Bounds on the magnetization curve of the spin-1 Heisenberg antiferromagnet on the Cairo pentagonal lattice, J = (1, 1)

Spins 1 sit on the infinite Cairo pentagonal lattice (the dual of the tiling 3².4.3.4). Its 2D cell has six sites (A1, A2, B1 to B4), and B2(0,−1) is B2 shifted by (0,−1) cells. Each cell's ten bonds form two symmetry classes:
class 1, J₁ = 1: A1–B1, A1–B2(0,−1), A1–B3, A1–B4, A2–B1(1,0), A2–B2, A2–B3, A2–B4(1,1) (making a connected net)
class 2, J₂ = 1: B1–B2, B3–B4(1,0) (making dimers)
H = Σ J Sᵢ·Sⱼ − h Σ Sᶻᵢ counts each bond once, with ħ = 1. Bound the ground-state energy per site e at every h ≥ 0, and the field h* at which all spins become polarized.

Decimal bounds and ranges are rounded outwards (lower ends down, upper ends up), the cone's coefficient of sin²θ up and its highest h down. Gaps and the trial energy's size come from the rounded bounds.

Let c₁, c₂ be the mean of ⟨S·S⟩ over each class, and m that of ⟨Sᶻ⟩, which by site letter is m = (1/3)m(A) + (2/3)m(B). Then e = (4/3)c₁ + (1/3)c₂ − hm. A piece with total spin T has Tᶻ ≤ T, so any rising line under its levels, plotted against T, is an operator inequality in Tᶻ. Averaged over the piece's symmetry copies, it holds for these means in any state. S₁, S₂, … are a piece's spins as listed, and a sum of spins shares its letter with its quantum number.

The bond A1–B1 has levels −2, −1, 1 at T = 0, 1, 2, so c₁ ≥ max[−2, m(A) + m(B) − 2, 2m(A) + 2m(B) − 3].
The bond B1–B2 likewise gives c₂ ≥ max[−2, 2m(B) − 2, 4m(B) − 3].
(a) On the four-arm star {A1, B1, B3, B4, B2(0,−1)}, K = S₂+S₃+S₄+S₅ and T = S₁+K give S₁·K = (1/2)T(T+1) − (1/2)K(K+1) − 1. Its lowest level for each T is −2, −3, −4, −5, −1, 4 at T = 0, 1, 2, 3, 4, 5, and Tᶻ averages to m(A) + 4m(B). So
  4c₁ ≥ max[−5, 4m(A) + 16m(B) − 17, 5m(A) + 20m(B) − 21].
(b) On the three-arm star {B1, A1, B2, A2(−1,0)}, K = S₂+S₃+S₄ and T = S₁+K give S₁·K = (1/2)T(T+1) − (1/2)K(K+1) − 1. Its lowest level for each T is −2, −3, −4, −1, 3 at T = 0, 1, 2, 3, 4, and Tᶻ averages to 2m(A) + 2m(B). So
  2c₁ + c₂ ≥ max[−4, 6m(A) + 6m(B) − 10, 8m(A) + 8m(B) − 13].

Minimizing e under these, with c₁ ≤ 1, c₂ ≤ 1, |m(A)| ≤ 1 and |m(B)| ≤ 1, gives a broken line:
h | optimal c₁, c₂ | optimal m(A), m(B) | e ≥
0 to 2 | −5/4, −3/2 | 1/2, 1/4 | −13/6 − (1/3)h
2 to 4 | −5/4, −1 | 1/4, 1/2 | −2 − (5/12)h
4 to 7 | −1, 0 | 1/4, 3/4 | −4/3 − (7/12)h
7 to 22/3 | −1/4, 1/2 | 1/2, 7/8 | −1/6 − (3/4)h
above 22/3 | 1, 1 | 1, 1 | 5/3 − h
As e is concave in h, and its slope is at least −1, only the corners need proof, each by a positive combination of the inequalities:
  h = 0: e = (2/3)c₁ + (1/3)(2c₁ + c₂) ≥ −5/6 − 4/3 = −13/6
  h = 2: e = (2/3)(c₁ − m(A) − m(B)) + (1/3)(c₂ − 2m(B)) + (2/3)c₁ ≥ −4/3 − 2/3 − 5/6 = −17/6
  h = 4: e = (4/3)(c₁ − m(A) − m(B)) + (1/3)(c₂ − 4m(B)) ≥ −8/3 − 1 = −11/3
  h = 7: e = (c₁ − 2m(A) − 2m(B)) + (1/3)(c₂ − 4m(B)) + (1/3)(c₁ − m(A) − 4m(B)) ≥ −3 − 1 − 17/12 = −65/12
  h = 22/3: e = (28/27)(c₁ − 2m(A) − 2m(B)) + (1/3)(c₂ − 4m(B)) + (2/27)(4c₁ − 5m(A) − 20m(B)) ≥ −28/9 − 1 − 14/9 = −17/3

Trial states give upper bounds. In the cone state the spins have azimuth 0° at A1, 90° at A2, 135° at B1, 315° at B2, 225° at B3, 225° at B4, advancing by 180° and 180° per cell along the axes, and one polar angle θ. So e ≤ −1.2761 sin²θ + (5/3) cos²θ − h cos θ, which is least at cos θ ≈ 0.1699 h, up to 1.
State 1 has A1 and A2 down and the rest up: c₁ = −1, c₂ = 1 and m = 1/3, so e ≤ −1 − (1/3)h.
State 2 has all spins up: c₁ = 1, c₂ = 1 and m = 1, so e ≤ 5/3 − h.

The pieces are added one at a time below. Gaps are relative to 1.276, the size of the trial energy at h = 0. The last column is what the inequalities allow once e is at most the trial energy, before that is rounded.
h | e ≥ from bonds | with (a) | with (b) | e ≤ | gap | m over its saturated value
0 | −3.334 | −2.334 | −2.167 | −1.276 (cone) | 70% | ≤ 0.60
2 | −3.334 | −2.834 | −2.834 | −1.666 (state 1) | 92% | ≤ 0.75
4 | −3.667 | −3.667 | −3.667 | −2.635 (cone) | 81% | 0.11 to 0.91
6 | −5.000 | −4.834 | −4.834 | −4.333 (state 2) | 39% | 0.37 to 1.00

Above h = 22/3 the lower bound equals the polarized state's energy, so h* ≤ 22/3. The cone is lower than that state up to h = 5.885. Small tilts εu, with u = 2, 2, −1, −1, −1, −1 on A1, A2, B1, B2, B3, B4, do better. As Σ(uᵢ − uⱼ)² is 72 and 0 by class, they change a cell's energy by ε²/2 times hΣSᵢuᵢ² − ΣJSᵢSⱼ(uᵢ − uⱼ)² = 12h − 72, which is negative for h < 6. So 6.000 ≤ h* ≤ 7.334.